Grand potential of free fermions on the ruby lattice with two types of bond at T = 1/2

The infinite ruby lattice has sites A to F in each cell (r₁,r₂). With a bare letter meaning cell 0, the bonds of type 1 are the translates of A–D(−1,0), A–E(0,−1), B–D, B–F(0,−1), C–E and C–F(−1,0); those of type 2 are the translates of A–B, A–C, B–C, D–E, D–F and E–F. Spinless fermions hop with the one-particle matrix h, whose elements are −3 on type 1 and −1 on type 2, at zero chemical potential. With Boltzmann's constant 1, bound W = −T ln 2 − Ω, where Ω is the grand potential per site.

Bounds are rounded outwards (lower ones down, upper ones up), and the gaps between them come from the printed numbers.

Over h's eigenvalues ε, Ω = ⟨ε⟩/2 − T⟨ln 2cosh(ε/2T)⟩. So W is the mean of g(x) = (1/2) ln cosh(√x) over the spectrum of x = h². As a sum of T ln(1 + x/ν²) over Matsubara frequencies ν, g has derivatives of alternating sign. The largest absolute row sum of h is 8, so x ≤ 64.

Summing the squares in a row of hᵏ gives the diagonal of h²ᵏ.
h²: 2×3² + 2×1² = 20; h⁴: 20² + 2×9² + 2×6² + 4×3² + 2×1² = 672; h⁶: 2×96² + 54² + 2×48² + 4×18² + 6×9² + 7×6² + 2² = 27994.

For k = 0, 1, …, the moments mₖ = ⟨xᵏ⟩ begin 1, 20, 672, 27994, 1281056, 61800480, 3093937306, 159575101496. The means of (64 − x)xᵏ begin 44, 608, 15014, 510560, 20187104, 861293414.

A Gauss, Radau or Lobatto rule replaces the spectrum by a few weighted nodes with the same moments up to order K, fixing none, one or both ends of x's range as nodes. The others are the roots of a polynomial that is orthogonal under the weight which vanishes at those ends. The rule integrates a Hermite interpolant of g, whose remainder has one sign, so rules with a node at 0 give lower bounds and the others upper bounds.
K = 1: Lobatto gives (11/16) g(0) + (5/16) g(64), so W ≥ 1.141.
   Gauss gives g(20), so W ≤ 1.890.
K = 2: Radau gives (17/42) g(0) + (25/42) g(168/5), so W ≥ 1.518.
   Radau gives (121/138) g(152/11) + (17/138) g(64) ≈ 1.3261 + 0.4501, so W ≤ 1.777.
K = 3: Lobatto gives 0.3028 g(0) + 0.6264015 g(7507/304) + 0.070806 g(64) ≈ 0 + 1.339314 + 0.258685, so W ≥ 1.597.
   Gauss, from the roots of 136x² − 7277x + 54148, gives 0.6895 g(8.932) + 0.3105 g(44.58) ≈ 0.7922 + 0.9290, so W ≤ 1.722.
K = 4: Radau, from the roots of 27074x² − 1702288x + 19301399, gives 0.1787 g(0) + 0.5860 g(14.84) + 0.23531 g(48.033) ≈ 0 + 0.9258 + 0.7339, so W ≥ 1.659.
   Radau, from the roots of 8082x² − 370448x + 2361119, gives 0.62313 g(7.6507) + 0.34427 g(38.185) + 0.03260 g(64) ≈ 0.6471 + 0.9444 + 0.1191, so W ≤ 1.711.
K = 5: Lobatto, from the roots of x² − 54.2141x + 499.030, gives 0.1255 g(0) + 0.5729 g(11.75) + 0.28017 g(42.462) + 0.02142 g(64) ≈ 0 + 0.7837 + 0.8157 + 0.0783, so W ≥ 1.677.
   Gauss, from the roots of 383263x³ − 33246660x² + 762764016x − 3642589222, gives 0.54068 g(6.4580) + 0.311283 g(28.3174) + 0.14804 g(51.971) ≈ 0.5013 + 0.7204 + 0.4823, so W ≤ 1.704.

Gaps are relative to the last row's midpoint, W ≈ 1.70, and some odd K are skipped.
K | W ≥ | W ≤ | gap/W
6 | 1.686 | 1.701 | 0.88%
7 | 1.6917 | 1.6993 | 0.45%
8 | 1.6950 | 1.6987 | 0.22%
10 | 1.69746 | 1.69828 | 0.048%
12 | 1.69791 | 1.69816 | 0.015%
14 | 1.698046 | 1.698124 | 0.0046%
16 | 1.698090 | 1.698114 | 0.0014%
18 | 1.6981023 | 1.6981103 | 0.00047%
20 | 1.6981066 | 1.6981092 | 0.00015%
These rules and 20 exact moments took 0.4 s. The high-temperature series begins 5 − 28 + 13997/45 − 194446/45 ≈ −4033, with growing terms. Over a range of T, K = 8 gives:
T | W ≥ | W ≤
2 | 0.979987 | 0.979989
1 | 1.39640 | 1.39668
1/2 | 1.6950 | 1.6987
1/4 | 1.8600 | 1.8695
1/8 | 1.943 | 1.957

Now reverse the hopping's sign on the A–B bonds.
At A, B, E and F, h²: 2×3² + 2×1² = 20; h⁴: 20² + 2×9² + 6² + 4×3² + 2×1² = 636; h⁶: 96² + 90² + 54² + 48² + 30² + 3×18² + 6×9² + 4×6² + 2² = 25042.
At C and D, h²: 2×3² + 2×1² = 20; h⁴: 20² + 2×9² + 2×6² + 4×3² + 2×1² = 672; h⁶: 2×96² + 54² + 2×48² + 2×18² + 6×9² + 3×6² + 2² = 27202.
The moments become 1, 20, 648, 25762, 1114304, 50291400, …, first differing at m₂. With the same K for both models, it takes K = 6 to prove that this lowers Ω, by W ≥ 1.706 against the old bound, W ≤ 1.701.